A particle in a wavy disc with the harmonics 1, 2 and 5

A hard wall follows (0.8ρ cos t, ρ sin t), with ρ = 1 + 0.2 cos t + 0.1 cos 2t + 0.05 cos 5t. Bound the lowest eigenvalue λ of the continuum −∇² inside.

Bounds, including those on the sums u and v, are rounded outwards (lower ones down, upper ones up). Percentages come from the printed bounds.

The area is 0.821π, so Faber–Krahn gives λ ≥ 7.044. In polar coordinates, these two sums solve −∇²ψ = k²ψ exactly, for k = 2.6 and 2.75:

u = J₀(2.6r) + 0.49 J₁(2.6r) cos θ − 0.03 J₂(2.6r) cos 2θ + 0.02 J₃(2.6r) cos 3θ − 0.37 J₄(2.6r) cos 4θ + 3.4 J₅(2.6r) cos 5θ
v = J₀(2.75r) + 0.5 J₁(2.75r) cos θ + 0.05 J₂(2.75r) cos 2θ + 0.01 J₃(2.75r) cos 3θ − 0.61 J₄(2.75r) cos 4θ + 2.8 J₅(2.75r) cos 5θ

Along the part of the wall that symmetry doesn't repeat, with each term rounded to four decimals and left out if that gives zero:

t | r, θ | u on the wall | v on the wall
0° | 1.080, 0.0° | −0.1883 + 0.1995 − 0.0143 + 0.0055 − 0.0398 + 0.1104 = 0.0730 | −0.2497 + 0.1751 + 0.0243 + 0.0030 − 0.0781 + 0.1155 = −0.0099
15° | 1.053, 18.5° | −0.1595 + 0.1995 − 0.0113 + 0.0030 − 0.0101 − 0.0045 = 0.0171 | −0.2232 + 0.1785 + 0.0193 + 0.0016 − 0.0199 − 0.0047 = −0.0484
30° | 1.008, 35.8° | −0.1067 + 0.1847 − 0.0044 − 0.0014 + 0.0256 − 0.0818 = 0.0160 | −0.1736 + 0.1698 + 0.0075 − 0.0008 + 0.0505 − 0.0860 = −0.0326
45° | 1.002, 51.3° | −0.0987 + 0.1438 + 0.0030 − 0.0042 + 0.0282 − 0.0183 = 0.0538 | −0.1660 + 0.1326 − 0.0052 − 0.0024 + 0.0558 − 0.0192 = −0.0044
60° | 1.025, 65.2° | −0.1274 + 0.0928 + 0.0091 − 0.0048 + 0.0054 + 0.0731 = 0.0482 | −0.1932 + 0.0845 − 0.0155 − 0.0027 + 0.0106 + 0.0768 = −0.0395
75° | 1.001, 77.9° | −0.0982 + 0.0483 + 0.0126 − 0.0028 − 0.0207 + 0.0690 = 0.0082 | −0.1655 + 0.0445 − 0.0216 − 0.0016 − 0.0410 + 0.0727 = −0.1125
90° | 0.900, 90.0° | 0.0341 + 0.0126 − 0.0218 = 0.0249 | −0.0359 − 0.0221 − 0.0435 = −0.1015
105° | 0.803, 102.1° | 0.1729 − 0.0585 + 0.0102 + 0.0017 − 0.0098 − 0.0255 = 0.0910 | 0.1051 − 0.0581 − 0.0181 + 0.0010 − 0.0196 − 0.0272 = −0.0169
120° | 0.787, 114.8° | 0.1973 − 0.1178 + 0.0071 + 0.0026 + 0.0022 − 0.0221 = 0.0693 | 0.1303 − 0.1176 − 0.0126 + 0.0015 + 0.0044 − 0.0236 = −0.0176
135° | 0.809, 128.7° | 0.1639 − 0.1738 + 0.0025 + 0.0026 + 0.0136 + 0.0070 = 0.0158 | 0.0959 − 0.1725 − 0.0044 + 0.0015 + 0.0274 + 0.0074 = −0.0447
150° | 0.786, 144.2° | 0.1986 − 0.2279 − 0.0034 + 0.0008 + 0.0109 + 0.0265 = 0.0055 | 0.1317 − 0.2275 + 0.0061 + 0.0005 + 0.0219 + 0.0283 = −0.0390
165° | 0.718, 161.5° | 0.3018 − 0.2703 − 0.0077 − 0.0012 − 0.0027 + 0.0008 = 0.0207 | 0.2394 − 0.2742 + 0.0138 − 0.0007 − 0.0054 + 0.0008 = −0.0263
180° | 0.680, 180.0° | 0.3586 − 0.2846 − 0.0090 − 0.0019 − 0.0080 − 0.0134 = 0.0417 | 0.2993 − 0.2908 + 0.0161 − 0.0011 − 0.0163 − 0.0144 = −0.0072

A fine grid with a bound on the second derivative proves u ≥ 0.0016 and v ≤ −0.0042 on the whole wall. As v(0) = 1, a nodal domain of v lies inside, so λ ≤ 2.75² = 7.5625. If u were negative somewhere inside, that nodal domain would have the level 2.6², and so by Faber–Krahn an area of at least 0.8555π. The area 0.821π is too small. So u is positive, and by Barta λ ≥ 2.6² = 6.76, which falls short of the first bound. Linear programs for the coefficients, which must leave a margin for the gaps in the grid, give:

highest order | lower | upper | gap/upper | time
0 | 4.9 | 12.6 | 61% | 0.2 s
1 | 6.23 | 7.99 | 22% | 0.4 s
2 | 6.44 | 7.78 | 17% | 0.4 s
4 | 6.52 | 7.67 | 15% | 0.5 s
7 | 7.04 | 7.26 | 3.0% | 0.7 s
11 | 7.09 | 7.21 | 1.7% | 1.0 s
17 | 7.133 | 7.170 | 0.52% | 1.3 s

The best lower bound, 7.133, beats Faber–Krahn by 1.3%.